Four particles on a line with contact forces, of masses 1, 1, 1 and 1

In the 1D continuum (ħ = 1), four particles with masses 1, 1, 1 and 1 have
H = p₁²/2 + p₂²/2 + p₃²/2 + p₄²/2 − δ(x₁₂) − 2δ(x₁₃) + δ(x₁₄) − 3δ(x₂₃) − 2δ(x₂₄) − 3δ(x₃₄).
E is the bottom of the spectrum at zero total momentum, with no exchange symmetry imposed. Here xᵢⱼ = xᵢ − xⱼ.

Final and intermediate bounds are rounded outwards (lower ones down, upper ones up). Percentage gaps come from the printed bounds.

1. Pairs. If the momentum k is conjugate to a separation x, the lowest level of ak² − gδ(x) is −g²/(4a). A sum of such terms is at least the sum of their minima, and repulsions can be dropped. If each particle splits its kinetic energy equally among its attractive pairs, they get a = 5/12, 5/12, 1/3, 5/12, 5/12, and E ≥ −(1/(5/12) + 2·4/(5/12) + 9/(1/3) + 9/(5/12))/4 = −17.55.

2. Local energy. The kinks of ψ = exp(−(1/2)(|x₁₂| + 2|x₁₃| − |x₁₄| + 3|x₂₃| + 2|x₂₄| + 3|x₃₄|)) cancel every δ. With the particles in a given order, ψ decays along each gap at a rate that sums the coefficients across it. Let Q = Σ (change of rate at a particle)²/(its mass). With rates in units of 1/2, Hψ/ψ = −(1/8)Q. Up to symmetry the orders are
1234: rates 2, 6, 4; Q = 2² + 4² + 2² + 4² = 40
1243: rates 2, 6, 8; Q = 2² + 4² + 2² + 8² = 88
1324: rates 2, 6, 4; Q = 2² + 4² + 2² + 4² = 40
1342: rates 2, 6, 6; Q = 2² + 4² + 6² = 56
1423: rates 2, 8, 8; Q = 2² + 6² + 8² = 104
1432: rates 2, 8, 6; Q = 2² + 6² + 2² + 6² = 80
2134: rates 6, 6, 4; Q = 6² + 2² + 4² = 56
2143: rates 6, 6, 8; Q = 6² + 2² + 8² = 104
2314: rates 6, 8, 4; Q = 6² + 2² + 4² + 4² = 72
2413: rates 6, 6, 8; Q = 6² + 2² + 8² = 104
3124: rates 8, 6, 4; Q = 8² + 2² + 2² + 4² = 88
3214: rates 8, 8, 4; Q = 8² + 4² + 4² = 96
By Barta's inequality a worst order, 1423, gives E ≥ −(1/8)·104 = −13.

3. The same ψ as a trial state. An order's weight is its relative multiplicity (1 unless marked) over the product of its rates:
Σ weights = 1/48 + 1/96 + 1/48 + 1/72 + 1/128 + 1/96 + 1/144 + 1/288 + 1/192 + 1/288 + 1/192 + 1/256 = 259/2304 ≤ 0.11242,
Σ weights·Q = 40/48 + 88/96 + 40/48 + 56/72 + 104/128 + 80/96 + 56/144 + 104/288 + 72/192 + 104/288 + 88/192 + 96/256 = 1055/144 ≥ 7.3263,
so E ≤ −(1/8)·7.3263/0.11242 ≤ −8.14.

Result: −13 ≤ E ≤ −8.14. Relative to the trial state's total binding, 8.14, the gaps are 116% (equal shares) and 59.7% (local energy). Orders equivalent to 1423 hold 6.9% of ψ², and those equivalent to 1234, with the joint largest weight, hold 18.5%.

The same argument bounds each pair of fragments. Their largest Q (0 for one without attraction) add up to one of these values, each shown for one split:
234 and 1: 5² + 1² + 6² = 62
134 and 2: 1² + 4² + 5² = 42
124 and 3: 3² + 3² = 18
34 and 12: 3² + 3² + 1² + 1² = 20
24 and 13: 2² + 2² + 2² + 2² = 16
So the break-up threshold is at least −(1/8)·62 = −7.75, and the cluster is bound by at least 0.39.

Second case. Four particles with masses 1, 1, 1 and 1 have
H = p₁²/2 + p₂²/2 + p₃²/2 + p₄²/2 − 6δ(x₁₂) − δ(x₁₃) − 3δ(x₂₄) − 6δ(x₃₄).

1. Pairs. If each particle splits its kinetic energy equally among its attractive pairs, they get a = 1/2, 1/2, 1/2, 1/2, and E ≥ −(2·36/(1/2) + 1/(1/2) + 9/(1/2))/4 = −41.

2. Local energy. The kinks of ψ = exp(−(1/2)(6|x₁₂| + |x₁₃| + 3|x₂₄| + 6|x₃₄|)) cancel every δ. With rates in units of 1/2, Hψ/ψ = −(1/8)Q. Up to symmetry the orders are
1234: rates 7, 4, 9; Q = 7² + 3² + 5² + 9² = 164
1243: rates 7, 4, 7; Q = 7² + 3² + 3² + 7² = 116
1324: rates 7, 12, 9; Q = 7² + 5² + 3² + 9² = 164
1342: rates 7, 12, 9; Q = 7² + 5² + 3² + 9² = 164
1423: rates 7, 16, 7; Q = 7² + 9² + 9² + 7² = 260
1432: rates 7, 16, 9; Q = 7² + 9² + 7² + 9² = 260
2134: rates 9, 4, 9; Q = 9² + 5² + 5² + 9² = 212
2143: rates 9, 4, 7; Q = 9² + 5² + 3² + 7² = 164
2314: rates 9, 16, 9; Q = 9² + 7² + 7² + 9² = 260
2413: rates 9, 12, 7; Q = 9² + 3² + 5² + 7² = 164
3124: rates 7, 12, 9; Q = 7² + 5² + 3² + 9² = 164
3214: rates 7, 16, 9; Q = 7² + 9² + 7² + 9² = 260
By Barta's inequality a worst order, 1423, gives E ≥ −(1/8)·260 = −32.5.

3. The same ψ as a trial state.
Σ weights = 1/252 + 1/196 + 1/756 + 1/756 + 1/784 + 1/1008 + 1/324 + 1/252 + 1/1296 + 1/756 + 1/756 + 1/1008 = 101/3969 ≤ 0.025448,
Σ weights·Q = 164/252 + 116/196 + 164/756 + 164/756 + 260/784 + 260/1008 + 212/324 + 164/252 + 260/1296 + 164/756 + 164/756 + 260/1008 ≥ 4.4635,
so E ≤ −(1/8)·4.4635/0.025448 ≤ −21.92.

Result: −32.5 ≤ E ≤ −21.92. Relative to the trial state's total binding, 21.92, the gaps are 87.0% (equal shares) and 48.3% (local energy). Orders equivalent to 1423 hold 5.0% of ψ², and those equivalent to 1243, with the largest weight, hold 20.0%.

The same argument bounds each pair of fragments. Their largest Q add up to one of these values, each shown for one split:
234 and 1: 3² + 6² + 9² = 126
134 and 2: 1² + 6² + 7² = 86
34 and 12: 6² + 6² + 6² + 6² = 144
24 and 13: 3² + 3² + 1² + 1² = 20
23 and 14: 0
So the break-up threshold is at least −(1/8)·144 = −18, and the cluster is bound by at least 3.92.

Third case. Four particles with masses 1, 1, 1 and 1 have
H = p₁²/2 + p₂²/2 + p₃²/2 + p₄²/2 − 4δ(x₁₂) − 4δ(x₁₃) − δ(x₁₄) − 3δ(x₂₃) − 3δ(x₂₄) − δ(x₃₄).

1. Pairs. If each particle splits its kinetic energy equally among its pairs, they get a = 1/3, 1/3, 1/3, 1/3, 1/3, 1/3, and E ≥ −(2·16/(1/3) + 2/(1/3) + 2·9/(1/3))/4 = −39.

2. Local energy. The kinks of ψ = exp(−(1/2)(4|x₁₂| + 4|x₁₃| + |x₁₄| + 3|x₂₃| + 3|x₂₄| + |x₃₄|)) cancel every δ. With rates in units of 1/2, Hψ/ψ = −(1/8)Q. Up to symmetry the orders are
1234: rates 9, 11, 5; Q = 9² + 2² + 6² + 5² = 146
1243: rates 9, 11, 8; Q = 9² + 2² + 3² + 8² = 158
1324: rates 9, 9, 5; Q = 9² + 4² + 5² = 122
1342: rates 9, 9, 10; Q = 9² + 1² + 10² = 182
1423: rates 9, 12, 8; Q = 9² + 3² + 4² + 8² = 170
1432: rates 9, 12, 10; Q = 9² + 3² + 2² + 10² = 194
2134: rates 10, 11, 5; Q = 10² + 1² + 6² + 5² = 162
2143: rates 10, 11, 8; Q = 10² + 1² + 3² + 8² = 174
2314: rates 10, 12, 5; Q = 10² + 2² + 7² + 5² = 178
2413: rates 10, 9, 8; Q = 10² + 1² + 1² + 8² = 166
3124: rates 8, 9, 5; Q = 8² + 1² + 4² + 5² = 106
3214: rates 8, 12, 5; Q = 8² + 4² + 7² + 5² = 154
By Barta's inequality the worst order, 1432, gives E ≥ −(1/8)·194 = −24.25.

3. The same ψ as a trial state.
Σ weights = 1/495 + 1/792 + 1/405 + 1/810 + 1/864 + 1/1080 + 1/550 + 1/880 + 1/600 + 1/720 + 1/360 + 1/480 ≤ 0.019942,
Σ weights·Q = 146/495 + 158/792 + 122/405 + 182/810 + 170/864 + 194/1080 + 162/550 + 174/880 + 178/600 + 166/720 + 106/360 + 154/480 ≥ 3.0315,
so E ≤ −(1/8)·3.0315/0.019942 ≤ −19.00.

Result: −24.25 ≤ E ≤ −19.00. Relative to the trial state's total binding, 19.00, the gaps are 105% (equal shares) and 27.6% (local energy). Orders equivalent to 1432 hold 4.6% of ψ², and those equivalent to 3124, with the largest weight, hold 13.9%.

The same argument bounds each pair of fragments. Their largest Q add up to one of these values, each shown for one split:
234 and 1: 6² + 2² + 4² = 56
134 and 2: 5² + 5² = 50
124 and 3: 5² + 2² + 7² = 78
123 and 4: 8² + 1² + 7² = 114
34 and 12: 1² + 1² + 4² + 4² = 34
23 and 14: 3² + 3² + 1² + 1² = 20
So the break-up threshold is at least −(1/8)·114 = −14.25, and the cluster is bound by at least 4.75.